Ising model on the stacked triangular lattice, with J₁, J₂, J₃′ and J₅

The infinite stacked triangular lattice consists of the integer points (x, y, z), with metric R² = x² + xy + y² + 2z². Each site has a spin σ = ±1, and H = Σ J σᵢσⱼ, counting each pair once, with couplings labelled by symmetry class.

class | R² | example | pairs per site
1 | 1 | (0,0,0) to (1,0,0) | 3
2 | 2 | (0,0,0) to (0,0,1) | 1
3′ | 3 | (0,0,0) to (1,1,0), Δz = 0 | 3
5 | 5 | (0,0,0) to (1,1,1) | 6

Bound the ground-state energy per site, E₀, for (J₁, J₂, J₃′, J₅) = (−12, 2, 13, −3), (3, 1, 2, 1), (−4, −1, 1, 1), (3, 1, 1, 1) and (3, 2, 2, 1).

With spatial averages C = ⟨σᵢσⱼ⟩, the energy per site is E = 3J₁C₁ + J₂C₂ + 3J₃′C₃′ + 6J₅C₅. An inequality that holds in every state of a small cluster can be averaged over all the cluster's symmetry images. That makes it a linear constraint on these moments in any configuration, periodic or not. Below, a, b, c, … are the values on a cluster's sites, in order, and brackets give the classes of their pairs. Each step adds a constraint that the last optimum violates, and minimizes E again. The steps were picked from a wider search, with the final certificate known.

For (−12, 2, 13, −3), E = −36C₁ + 2C₂ + 39C₃′ − 18C₅. Term by term, E ≥ −95 at the moments (C₁, C₂, C₃′, C₅) = (1, −1, −1, 1).
On the triangle a (0,0,0), b (1,0,0), c (1,1,0) [ab, bc in class 1; ac in 3′], ⟨(a−b+c)²⟩ = 3 − 4C₁ + 2C₃′ ≥ 1, as the sum is odd, so L₁ = 1 − 2C₁ + C₃′ ≥ 0. It was −2 at the last optimum; now linear programming gives E ≥ −59 at (0, −1, −1, 1).
On the triangle a (0,1,0), b (1,2,0), c (2,0,1) [ab in 3′; ac, bc in 5], (a+b−c)² ≥ 1 gives L₂ = 1 + C₃′ − 2C₅ ≥ 0. It was −2; now E ≥ −41 at (0, −1, −1, 0).
On (2,0,0), (0,1,0), (1,2,0) [all pairs in class 3′], (a+b+c)² ≥ 1 gives L₃ = 1 + 3C₃′ ≥ 0. It was −2; now E ≥ −33 at (1/3, −1, −1/3, 1/3).
The certificate is E + 33 = 18L₁ + 9L₂ + 4L₃ + 2(1 + C₂), in which no term is negative. From above, a search of periodic cells suggests σ = −1 only where y + 2z ≡ 0, 1 mod 4 (4-site cell). Per cell 4 of 12, 4 of 4, 8 of 12 and 8 of 24 pairs are antiparallel, which matches the optimum, so E₀ = −33.
Relative to the ordering energy (a uniformly random configuration’s energy minus this one’s), 33, the gap went 188%, 79%, 24%, 0, and dropping one constraint reopens it to 73% (L₁), 36% (L₂) or 24% (L₃). For general couplings the multipliers are −3J₁/2 on L₁, −3J₅ on L₂, (J₁ + 2J₃′ + 2J₅)/2 on L₃ and J₂ on (1 + C₂). Varying J₂ alone, the proof holds for J₂ ≥ 0.

For (3, 1, 2, 1), E = 9C₁ + C₂ + 6C₃′ + 6C₅. With L₁ to L₃, E ≥ −18 at (−1, −1, −1/3, −1).
On the sites of L₂, (a+b+c)² ≥ 1 gives L₄ = 1 + C₃′ + 2C₅ ≥ 0. It was −4/3; now E ≥ −14 at (−1, −1, −1/3, −1/3).
On (0,0,0), (1,0,0), (0,1,0) [all pairs in class 1], (a+b+c)² ≥ 1 gives L₅ = 1 + 3C₁ ≥ 0. It was −2; now E ≥ −8 at (−1/3, −1, −1/3, −1/3).
On (0,0,0), (1,1,0), (0,0,1) [ac in 2; ab in 3′; bc in 5], (a+b+c)² ≥ 1 gives L₆ = 1 + C₂ + C₃′ + C₅ ≥ 0. It was −2/3; now E ≥ −22/3 at (−1/3, −1/3, −1/3, −1/3).
On a (2,−1,0), b (0,0,0), c (1,1,0), d (0,0,1), e (1,1,1) [bd, ce in 2; ab, ac, bc, de in 3′; ad, ae, be, cd in 5], ⟨(a+b+c+d+e)²⟩ = 5 + 4C₂ + 8C₃′ + 8C₅ ≥ 1, so L₇ = 1 + C₂ + 2C₃′ + 2C₅ ≥ 0. It was −2/3; now E ≥ −20/3 at (−1/3, 1/3, −1/3, −1/3).
On a (1,−1,0), b (−1,0,0), c (0,0,0), d (0,1,0), e (1,−1,1), f (−1,0,1), g (0,0,1), k (0,1,1), add these lines, whose means follow the arrows:
  2(ac + bc + cd + eg + fg + gk) → 12C₁
  2(ae + bf + dk) − 2cg → 4C₂
  3(ab + ad + bd + ef + ek + fk) → 18C₃′
  2(af + ak + be + bk + de + df) → 12C₅
Over 2⁸ states the least sum is −10, so L₈ = 5 + 6C₁ + 2C₂ + 9C₃′ + 6C₅ ≥ 0. It was −4/3; now E ≥ −6 at (−1/3, 0, 0, −1/2).
The certificate is E + 6 = (3/2)L₄ + 2L₅ + (1/2)L₈. Take σ = −1 only where y ≡ 0 mod 2 (2-site cell). Per cell 4 of 6, 0 of 2, 4 of 6 and 8 of 12 pairs are antiparallel, and the moments are (−1/3, 1, −1/3, −1/3), so E₀ = −6.
Relative to the ordering energy, 6, the gap went 200%, 133%, 33%, 22%, 11%, 0, and dropping one constraint reopens it to 22% (L₄), 67% (L₅) or 11% (L₈). The simpler choice of σ = +1 everywhere has moments (1, 1, 1, 1), so the certificate's nonzero terms are L₄ = 4, L₅ = 4 and L₈ = 28, and it lies (3/2)·4 + 2·4 + (1/2)·28 = 28 above the lower bound.

For (−4, −1, 1, 1), E = −12C₁ − C₂ + 3C₃′ + 6C₅. With L₁ to L₈, E ≥ −16 at (1, 1, 1, −1).
On the sites of L₆, (b+c−a)² ≥ 1 gives L₉ = 1 − C₂ − C₃′ + C₅ ≥ 0. It was −2; now E ≥ −14 at (1, −1, 1, −1).
The certificate is E + 14 = 4L₁ + L₉ + 4(1 − C₁) + 5(1 + C₅). Take σ = −1 only where z ≡ 0 mod 2 (2-site cell). Per cell 0 of 6, 2 of 2, 0 of 6 and 12 of 12 pairs are antiparallel, which matches the optimum, so E₀ = −14.
Relative to the ordering energy, 14, the gap went 14%, 0, and dropping one constraint reopens it to 14% (L₁) or 14% (L₉). As C₃′ = 1 + L₁ − 2(1 − C₁), and C₃′ ≤ 1 always, any configuration within ε of E₀ has 1 − (1/2)ε ≤ C₃′ ≤ 1.

For (3, 1, 1, 1), E = 9C₁ + C₂ + 3C₃′ + 6C₅. With L₁ to L₉, E ≥ −7 at (−1/3, −1, 1, −1).
The certificate is E + 7 = L₄ + 3L₅ + L₇ + 2(1 + C₅). Take σ = −1 only where 2x − 2y + 3z ≡ 0, 1, 2 mod 6 (6-site cell). Per cell 12 of 18, 6 of 6, 0 of 18 and 36 of 36 pairs are antiparallel, which matches the optimum, so E₀ = −7.
Relative to the ordering energy, 7, dropping one constraint reopens the gap to 86% (L₅). Dropping just L₄ or L₇ costs nothing. For general couplings the multipliers are 3J₃′ − 2J₂ on L₄, J₁ on L₅, J₂ on L₇ and 2J₂ − 6J₃′ + 6J₅ on (1 + C₅). Varying J₅ alone, the proof holds for J₅ ≥ 2/3. Below 2/3 the structure is beaten by σ = −1 only at (0,0,0), (2,0,0), (0,1,0), (1,2,0), (2,2,0), (0,0,1), (1,0,1), (2,1,1), (0,2,1), with periods (0,0,2), (3,0,0), (0,3,0) (18-site cell), with moments (−1/3, −5/9, 5/9, −7/9).

For (3, 2, 2, 1), E = 9C₁ + 2C₂ + 6C₃′ + 6C₅. With L₁ to L₉, E ≥ −6 at (−1/3, 0, 0, −1/2).
On a cluster of 16 sites, optimized weights (not listed), checked on all 2¹⁶ states, give L₁₀ = 35 + 60C₁ + 11C₂ + 39C₃′ + 39C₅ ≥ 0. It was −9/2; now E ≥ −93/17 at (−1/3, −9/17, −3/17, −1/17).
The certificate is E + 93/17 = (11/17)L₅ + (12/17)L₇ + (2/17)L₁₀. Take σ = −1 only at (0,0,0), (2,0,0), (0,1,0), (1,2,0), (2,2,0), (0,0,1), (1,0,1), (2,1,1), (0,2,1), with periods (0,0,2), (3,0,0), (0,3,0) (18-site cell). Per cell 36 of 54, 14 of 18, 12 of 54 and 96 of 108 pairs are antiparallel, and the moments are (−1/3, −5/9, 5/9, −7/9), so −93/17 ≤ E₀ ≤ −49/9. The gap, (2/17)·(2/9) = 4/153, comes from L₁₀ = 2/9. The search did not close it.
Relative to the ordering energy, 49/9, the gap went 10%, 0.48%, and dropping one constraint widens it to 2.9% (L₅), 2.3% (L₇) or 10% (L₁₀). The simpler choice of σ = −1 only where 2x − 2y + 3z ≡ 0, 1, 2 mod 6 (6-site cell) has moments (−1/3, −1, 1, −1), so the certificate's nonzero term is L₁₀ = 4, and it lies (2/17)·4 = 8/17 above the lower bound.

The searches whose results were kept took 2 s.